Casimir bounds for Ni₁₀ as a 10-site fragment of the simple cubic lattice

All 10 sites are Ni²⁺ (s = 1). H = Σ J Sᵢ·Sⱼ over 13 bonds (model values, cm⁻¹):
J = 10 on 2–5, 4–5, 5–6, 5–7, 5–9
J = 4 on 1–2, 1–4, 2–3, 3–6, 4–8, 6–10, 8–9, 9–10
Bound E₀, the lowest of its 59,049 energies, by splitting H into solvable pieces.

Bounds are rounded outwards (lower ones down, upper ones up). Gaps, the slack and its shares come from the printed numbers.

If H is a sum of pieces, E₀ is at least the sum of their lowest eigenvalues. S(A) sums the spins on the sites A, so S(A)² = Σ s(s+1) + 2Σ Sᵢ·Sⱼ. Two such spins of sizes a and b, coupled to c (written a ⊗ b → c), have S(A)·S(B) = [c(c+1) − a(a+1) − b(b+1)]/2. Images are under the 8 symmetries generated by (2 4)(3 8)(6 9) and (1 3)(4 6)(8 10).

Minimizing each bond, E₀ ≥ −8×4×1×(1 + 1) − 5×10×1×(1 + 1) = −164. That would need S₅·S(2,4,6,7,9) = −5×2 = −10, below its minimum −6.

A star is a site with some of its neighbours. A linear program shares the couplings among stars:
  10 S₅·S(2,4,6,7,9) ≥ −10×1×(5 + 1) = −60
  4 S₁·S(2,4) ≥ −4×1×(2 + 1) = −12; likewise S₃·S(2,6), S₈·S(4,9) and S₁₀·S(6,9)
So E₀ ≥ −60 − 4×12 = −108. Bicliques such as S(1,5)·S(2,4) gain nothing.

Any state's mean energy bounds E₀ from above. A collinear state with 2, 4, 6, 7, 9 down satisfies every bond and gives −5×10 − 8×4 = −82. In a coupled state Sᵢ acts as gᵢS(A) (projection theorem), with g = 1 at first. Joining A to B adds the energy K times the product S(A)·S(B), where K = Σ J gᵢgⱼ over the bonds between them:
  Align S(1,3,5,8,10) to 5: g = 1/5.
  Align S(2,4,6,7,9) to 5: g = 1/5.
  S(1,3,5,8,10) with S(2,4,6,7,9), 5 ⊗ 5 → 0: product (0 − 30 − 30)/2 = −30, K = 8×4×(1/5)×(1/5) + 5×10×(1/5)×(1/5) = 3.28, energy −98.4.
So E₀ ≤ −98.4, with S = 0.

method | certified E₀ | relative gap to −101.51
13 bonds | ≥ −164.00 | 62%
+ 46 stars | ≥ −108.00 | 6.4%
+ 4 bicliques | ≥ −108.00 | 6.4%
+ mixtures of S(A)², S(B)², S(A)·S(B) (0.1 s) | ≥ −108.00 | 6.4%
SDP, ⟨O†O⟩ ≥ 0 for O linear in the spins (11 moments, <0.1 s) | ≥ −164.01 | 62%
SDP, O quadratic (177 moments, 0.1 s) | ≥ −101.82 | 0.31%
collinear | ≤ −82.00 | 19%
coupled | ≤ −98.40 | 3.1%
matrix-product state (51 multiplets kept, S = 0, 0.4 s) | ≤ −101.51 | 0

Uncertified ⟨Sᵢ·Sⱼ⟩, averaged over images, in the matrix-product state (coupled state in brackets): −1.337 (−1.200) on 1–2, −1.150 (−1.200) on 2–5, −1.271 (−1.200) on 5–7. The last split's slack, −101.51 + 108 = 6.49, divides among its pieces by how far their means in that state (from unrounded correlations) exceed their minima:
piece | mean | minimum | share with images
4 S₁·S(2,4) | −10.7 | −12 | 80%
10 S₅·S(2,4,6,7,9) | −58.72 | −60 | 20%